Zero-point energy of NNO with the exact kinetic energy

In NNO, let ρ₁ and ρ₂ be the vectors from the central N to N and O, in units of 1.121 and 1.183 Å, and θ the angle between them. Put uᵢ = 1/|ρᵢ|, zᵢ = 1 − uᵢ and d = cos θ + 1. With the commonest isotopes and the centre of mass removed, in cm⁻¹,

H = −0.958∇₁² − 0.7531∇₂² − (0.9788∇₁ + 0.9275∇₂)² + V₁ + V₂ + (0.958u₁² + 0.7531u₂²)(21200d + 5000d²) + W,
V₁ = 622000z₁² − 530000z₁³ + 6000000z₁⁶,
V₂ = 432000z₂² − 641000z₂³ + 40000000z₂⁶,
W = 86000z₁z₂.

The potential was fitted to B3LYP/def2-TZVPP gradients near equilibrium, except for the sixth powers, which were added to keep each Vᵢ above most of its quadratic term. The rounded numbers define H. Bound the lowest of its levels E₀ ≤ E₁ ≤ … with zero angular momentum. All claims are about this model, not about experiment.

Bounds, including any figure marked "at least", are rounded outwards (lower ones down, upper ones up), and the coefficients of inequalities in the safe direction. Gaps and percentages come from the printed bounds.

Three steps lead to a solvable operator below H. The term with the sum of gradients is the central N atom's kinetic energy, which is nonnegative and is dropped. By Sturm's theorem V₁ ≥ 510000z₁² and V₂ ≥ 355000z₂². And completing squares, 86000z₁z₂ ≥ −44300z₁² − 41800z₂².

At zero angular momentum ψ depends only on the lengths ρᵢ and on c = cos θ, and on ρ₁ρ₂ψ each −∇ᵢ² acts as −∂²/∂ρᵢ² + uᵢ²L², with L² = −∂_c(1 − c²)∂_c. What is left therefore separates, since both bonds see the same angular operator L² + 21200d + 5000d². Its lowest levels λ are at least 205.64 and 617.87, as found in Legendre polynomials with the potential among high degrees replaced by its minimum.

Each bond is then a Kratzer problem k(−∂²/∂ρ² + λu²) + Dz², with levels D(1 − g/n²) for g = D/k and n = v + ½ + √(g + λ + ¼), v = 0, 1, …. For N–N, k = 0.958 and D = 510000 − 44300 = 465700, so g ≈ 486117 and the lowest has n − √g ≈ 0.647635 and an energy of at least 863.95. For N–O, k = 0.7531 and D = 355000 − 41800 = 313200, so g ≈ 415881 and the lowest has n − √g ≈ 0.659613 and an energy of at least 639.72. Adding the two bonds' energies at the same λ, for quanta (v₁, v₂, angular), gives E₀ ≥ 1503.67 from (0, 0, 0), E₁ ≥ 2206.18 from (0, 0, 1), E₂ ≥ 2469.78 from (0, 1, 0) and E₃ ≥ 2832.97 from (1, 0, 0) (300 ms).

That bound on E₀ is 944 under the best upper bound below, or 39% of E₀. In the best trial state below (uncertified), the central atom's kinetic energy accounts for 595 of it, the lowered stretching curves for 162 and the cross terms for 55; the other 132 is gained by relaxing the state.

Temple's inequality needs a bound on E₁ above E₀ ≈ 2448.0, and 2206.18 is below it. Call the separable operator H₀. The levels of H₀ + t(H − H₀) rise with t, so a lower bound at one t holds at all larger t, and for H. If at some t a level's Ritz value is under the known bound on the next, Lehmann's method bounds that level and all lower ones from below. Starting from the separable state (0, 1, 1), with 520 functions (28 s):

t | known | Ritz value of the level beneath, at this t | new bounds
0.08 | E₅ ≥ 3170.86 | 3113.1 | E₄ ≥ 3113.1
0.1 | E₄ ≥ 3113.1 | 3039.4 | E₃ ≥ 3039.4
0.32 | E₃ ≥ 3039.4 | 2972.7 | E₂ ≥ 2972.7
0.42 | E₂ ≥ 2972.7 | 2904.5 | E₁ ≥ 2904.5

Now take ρ₁^571 exp(−570ρ₁) ρ₂^518.4 exp(−517ρ₂) (1 − cos θ)^116 times a polynomial in ρ₁, ρ₂ and cos θ. All integrals are rational multiples of its norm (3.7 s). The Ritz energy ε is an upper bound, and with E₁ ≥ 2904.5 and the variance σ², Temple's lower bound is ε − σ²/(2904.5 − ε), provided that the denominator is positive.

degree | functions | ε | σ² | Temple's bound | gap/E₀
0 | 1 | 2540 | 325200 | 1647 | 36%
2 | 10 | 2454 | 32590 | 2381 | 3.0%
4 | 35 | 2448.4 | 2712 | 2442.3 | 0.25%
6 | 84 | 2448.04 | 221.3 | 2447.55 | 0.020%
8 | 165 | 2448.020 | 17.60 | 2447.980 | 0.0016%
10 | 286 | 2448.0183 | 1.285 | 2448.0154 | 0.00012%

So 2448.0154 ≤ E₀ ≤ 2448.0183 for NNO. The harmonic frequencies of this H are 2339.78, 1329.71, 622.73 and 622.73, and half their sum, 2457.475, is too high by at least 9.4. The best state has ⟨z₁⟩ = 0.00305, ⟨z₂⟩ = 0.00425 and ⟨d⟩ = 0.0085, uncertified.

Gaps and ratios use the printed bounds unless stated. Intermediate decimals and uncertified values are each rounded from full precision, but the half sum and the gain from relaxing use the printed ones. The final lower bound is the row of degree 10.